The monomer–dimer gas on the triangle-centred kagome lattice with two types of bond

The infinite triangle-centred kagome lattice has sites A to E in each cell (r₁,r₂). With a bare letter meaning cell 0, the bonds of type 1 are the translates of A–B, A–C(−1,0), A–E(0,−1), B–C, B–C(−1,0), B–E, B–E(0,−1), C–E and C–E(1,−1); those of type 2 are the translates of B–D, C–D and D–E. Dimers cover bonds, no two sharing a site, with activity 2z on type 1 and z on type 2, where z = 1/4. Bound the pressure p = lim (ln Z)/N per site.

Bounds are rounded outwards (lower ones down, upper ones up). Gaps and percentages come from the printed numbers.

By Heilmann–Lieb the matching polynomial's roots are real, with squares x ≤ 4×10 = 40, as a path continues along bonds of total weight at most 10. So p is the mean of g(x) = ½ ln(1 + (1/4)x), whose derivatives alternate in sign. By Godsil, ⟨xᵏ⟩ counts closed walks of length 2k on the tree of self-avoiding paths, each outward step weighted by its activity over z.

From A, the paths of 1, 2, … steps weigh 6, 54, 396, 2664, 17520, and the closed walks of 2, 4, … steps 6, 6² + 3×2×9 = 90, 6³ + 2×6×54 + 3×2×9² + 396 = 1746, then 37938 and 877482.
From B, C or E, the paths of 1, 2, … steps weigh 11, 82, 532, 3384, 21936, and the closed walks of 2, 4, … steps 11, 11² + 2×4 + 4×2×9 + 2 = 203, 11³ + 2×11×82 + 2×4² + 4×2×9² + 2² + 532 = 4351, then 100103 and 2401531.
From D, the paths of 1, 2, … steps weigh 3, 30, 228, 1512, 9744, and the closed walks of 2, 4, … steps 3, 3² + 3×10 = 39, 3³ + 2×3×30 + 3×10² + 228 = 735, then 15867 and 366387.
With eight rings of 3 bonds per cell, of total weight 46, the mean first departs from that on the tree of all non-reversing paths at k = 3: 3162 − 6×46/5 = 15534/5.

For k = 0, 1, …, the moments mₖ = ⟨xᵏ⟩ begin 1, 42/5, 738/5, 15534/5, 354114/5, 8448462/5, 207658698/5, 1042651638. The means of (40 − x)xᵏ begin 158/5, 942/5, 13986/5, 267246/5, 5716098/5, 130279782/5.

A Gauss, Radau or Lobatto rule replaces the spectrum by a few weighted nodes with the same moments up to order K, fixing none, one or both ends of x's range as nodes. The others are the roots of a polynomial that is orthogonal under the weight which vanishes at those ends. The rule integrates a Hermite interpolant of g, whose remainder has one sign, so rules with a node at 0 give lower bounds and the others upper bounds.
K = 1: Lobatto gives (79/100) g(0) + (21/100) g(40), so p ≥ 0.251.
   Gauss gives g(42/5), so p ≤ 0.566.
K = 2: Radau gives (107/205) g(0) + (98/205) g(123/7), so p ≥ 0.402.
   Radau gives 0.9284 g(471/79) + 0.07163 g(40) ≈ 0.424 + 0.086, so p ≤ 0.510.
K = 3: Lobatto gives 0.4728 g(0) + 0.5045 g(2331/157) + 0.02274 g(40) ≈ 0 + 0.391 + 0.027, so p ≥ 0.418.
   Gauss, from the roots of 107x² − 2593x + 5988, gives 0.6950 g(2.585) + 0.3050 g(21.65) ≈ 0.1732 + 0.2834, so p ≤ 0.457.
K = 4: Radau, from the roots of 499x² − 15781x + 92736, gives 0.3648 g(0) + 0.4202 g(7.800) + 0.2150 g(23.82) ≈ 0 + 0.227 + 0.208, so p ≥ 0.435.
   Radau, from the roots of 18367x² − 403473x + 779688, gives 0.6543 g(2.141) + 0.33842 g(19.83) + 0.0072344 g(40) ≈ 0.140 + 0.302 + 0.009, so p ≤ 0.451.
K = 5: Lobatto, from the roots of 32487x² − 953045x + 4933404, gives 0.34061 g(0) + 0.41211 g(6.7123) + 0.24502 g(22.624) + 0.0022641 g(40) ≈ 0 + 0.2030 + 0.2322 + 0.0027, so p ≥ 0.4379.
   Gauss, from the roots of 14095x³ − 547121x² + 5075864x − 5672544, gives 0.54384 g(1.291) + 0.29583 g(12.41) + 0.16033 g(25.12) ≈ 0.0761 + 0.2088 + 0.1591, so p ≤ 0.4440.

Gaps are relative to the last row's midpoint, p ≈ 0.442, and K = 9 is skipped.
K | p ≥ | p ≤ | gap/p
6 | 0.4406 | 0.4432 | 0.59%
7 | 0.4409 | 0.4421 | 0.27%
8 | 0.44140 | 0.44187 | 0.11%
10 | 0.441549 | 0.441637 | 0.020%
11 | 0.441560 | 0.441600 | 0.0090%
These rules and 11 exact moments took 0.6 s. The Mayer series begins 21/20 − 369/160 + 2589/320 − 177057/5120 ≈ −27.75, with growing terms. At K = 8, knowing only x ≤ 80 gives p ≤ 0.44194, and having no ceiling p ≤ 0.44202, which multiply the gap by 1.1 and 1.3.

The covered share of the sites is ρ = ⟨zx/(1 + zx)⟩. Its derivatives in x alternate too, and the rules without the top node are Padé approximants. These are the first few.
ρ ≤ 42z/(5 + 42z) ≤ 0.6775
ρ ≥ 294z/(35 + 615z) ≥ 0.3894
ρ ≤ (4494z + 29940z²)/(535 + 12965z + 29940z²) ≤ 0.5303
ρ ≥ (20958z + 294540z²)/(2495 + 78905z + 463680z²) ≥ 0.4618
ρ ≤ (591990z + 12576972z² + 28362720z³)/(70475 + 2735605z + 25379320z² + 28362720z³) ≤ 0.4948
K = 11 gives 0.48368 ≤ ρ ≤ 0.48402. The Bethe approximation, which ignores rings, gives p ≈ 0.4437, and that lies 0.48% of p above the upper bound.